Five strictly correlated electrons in a row of two Gaussian dots

On a continuous line, the density ρ is a sum of normalized peaks, with weights 2 for exp(−0.5x²) and 3 for exp(−(x − 2)²). Pairs at distance d repel with w = 1/(d + 1). V is the least mean repulsion of any plan, a joint distribution of the five positions with density ρ.

Bounds on the repulsion are rounded outwards (lower ones down, upper ones up), but the terms of a sum to the nearest. Gaps come from the printed numbers.

Let N(x) be the mean number to the left of x. For falling, convex w, Seidl's plan is optimal (Colombo, De Pascale and Di Marino): draw t uniformly from (0, 1), and put the electrons where N(x) = t, t + 1, t + 2, t + 3 and t + 4. It keeps the count in every interval as steady as whole numbers allow. Here the electrons' territories meet at x = −0.01, 1.07, 1.75 and 2.32.

To bound its energy, cut t into K equal slices. Since w is convex, a pair's mean repulsion in a slice is at least w at its mean distance (Jensen), and at most the chord of w there, drawn across all distances that the positions' ranges allow (w at the least, if they are unbounded). For K = 5, with the chords from unrounded positions:
t | ranges of the positions | mean positions | repulsion ≥ | ≤
0 to 0.2 | −∞ to −1.28, −0.01 to 0.23, 1.07 to 1.23, 1.75 to 1.86, 2.32 to 2.45 | −1.755, 0.111, 1.154, 1.803, 2.383 | 0.3489 + 0.2558 + 0.2194 + 0.1946 + 0.4895 + 0.3715 + 0.3056 + 0.6064 + 0.4486 + 0.6329 ≥ 3.873 | 4.076
0.2 to 0.4 | −1.28 to −0.84, 0.23 to 0.46, 1.23 to 1.38, 1.86 to 1.97, 2.45 to 2.60 | −1.045, 0.346, 1.307, 1.914, 2.525 | 0.4182 + 0.2983 + 0.2526 + 0.2188 + 0.5099 + 0.3894 + 0.3146 + 0.6223 + 0.4509 + 0.6207 ≥ 4.095 | 4.127
0.4 to 0.6 | −0.84 to −0.53, 0.46 to 0.68, 1.38 to 1.51, 1.97 to 2.08, 2.60 to 2.79 | −0.678, 0.574, 1.444, 2.025, 2.693 | 0.4440 + 0.3203 + 0.2701 + 0.2288 + 0.5348 + 0.4080 + 0.3206 + 0.6325 + 0.4446 + 0.5995 ≥ 4.203 | 4.233
0.6 to 0.8 | −0.53 to −0.26, 0.68 to 0.89, 1.51 to 1.63, 2.08 to 2.20, 2.79 to 3.07 | −0.388, 0.788, 1.571, 2.138, 2.917 | 0.45956 + 0.33795 + 0.28361 + 0.23229 + 0.56085 + 0.42553 + 0.31959 + 0.63816 + 0.42626 + 0.56211 ≥ 4.245 | 4.277
0.8 to 1 | −0.26 to −0.01, 0.89 to 1.07, 1.63 to 1.75, 2.20 to 2.32, 3.07 to ∞ | −0.131, 0.982, 1.689, 2.256, 3.375 | 0.4733 + 0.3546 + 0.2952 + 0.2219 + 0.5858 + 0.4398 + 0.2947 + 0.6382 + 0.3723 + 0.4719 ≥ 4.147 | 4.388

Averaging over the slices, with the last upper bound standing for V in gap/V:
K | V ≥ | V ≤ | gap/V | time
1 | 4.08 | 6.10 | 49% | 0.01 s
2 | 4.10 | 4.63 | 13% | 0.01 s
5 | 4.1126 | 4.2202 | 2.6% | 0.03 s
20 | 4.1168 | 4.1295 | 0.31% | 0.09 s
100 | 4.11741 | 4.11883 | 0.034% | 0.5 s
500 | 4.117479 | 4.117671 | 0.0047% | 2 s

The dual certificate is the Kantorovich potential u, whose slope at x is the leftward force from the other electrons when one is at x. With u(−∞) = 0, uncertified and from unrounded positions:
x | ρ | N(x) | the others | u′ | u
−2.5 | 0.035 | 0.012 | 0.0, 1.1, 1.8, 2.3 | 0.19 | 0.87
−2 | 0.11 | 0.046 | 0.0, 1.1, 1.8, 2.3 | 0.25 | 0.98
−1.5 | 0.26 | 0.134 | 0.2, 1.2, 1.8, 2.4 | 0.31 | 1.12
−1 | 0.48 | 0.317 | 0.4, 1.3, 1.9, 2.5 | 0.38 | 1.29
−0.5 | 0.71 | 0.618 | 0.7, 1.5, 2.1, 2.8 | 0.45 | 1.50
0 | 0.83 | 1.007 | −2.7, 1.1, 1.8, 2.3 | 0.38 | 1.73
0.5 | 0.88 | 1.434 | −0.8, 1.4, 2.0, 2.6 | 0.35 | 1.90
1 | 1.1 | 1.919 | −0.1, 1.7, 2.3, 3.4 | 0.40 | 2.09
1.5 | 1.6 | 2.586 | −0.5, 0.7, 2.1, 2.8 | 0.19 | 2.23
2 | 1.8 | 3.454 | −0.7, 0.5, 1.4, 2.6 | −0.26 | 2.21
2.5 | 1.4 | 4.268 | −1.1, 0.3, 1.3, 1.9 | −0.74 | 1.95
3 | 0.63 | 4.761 | −0.3, 0.9, 1.6, 2.2 | −0.63 | 1.61
3.5 | 0.18 | 4.949 | −0.1, 1.0, 1.7, 2.3 | −0.46 | 1.33

Moving the peaks, with their shapes fixed (K = 200):
centres | V ≥ | V ≤
0, 1 | 4.80378 | 4.80449
0, 1.5 | 4.46814 | 4.46878
0, 3 | 3.54920 | 3.54973
0, 4 | 3.19166 | 3.19217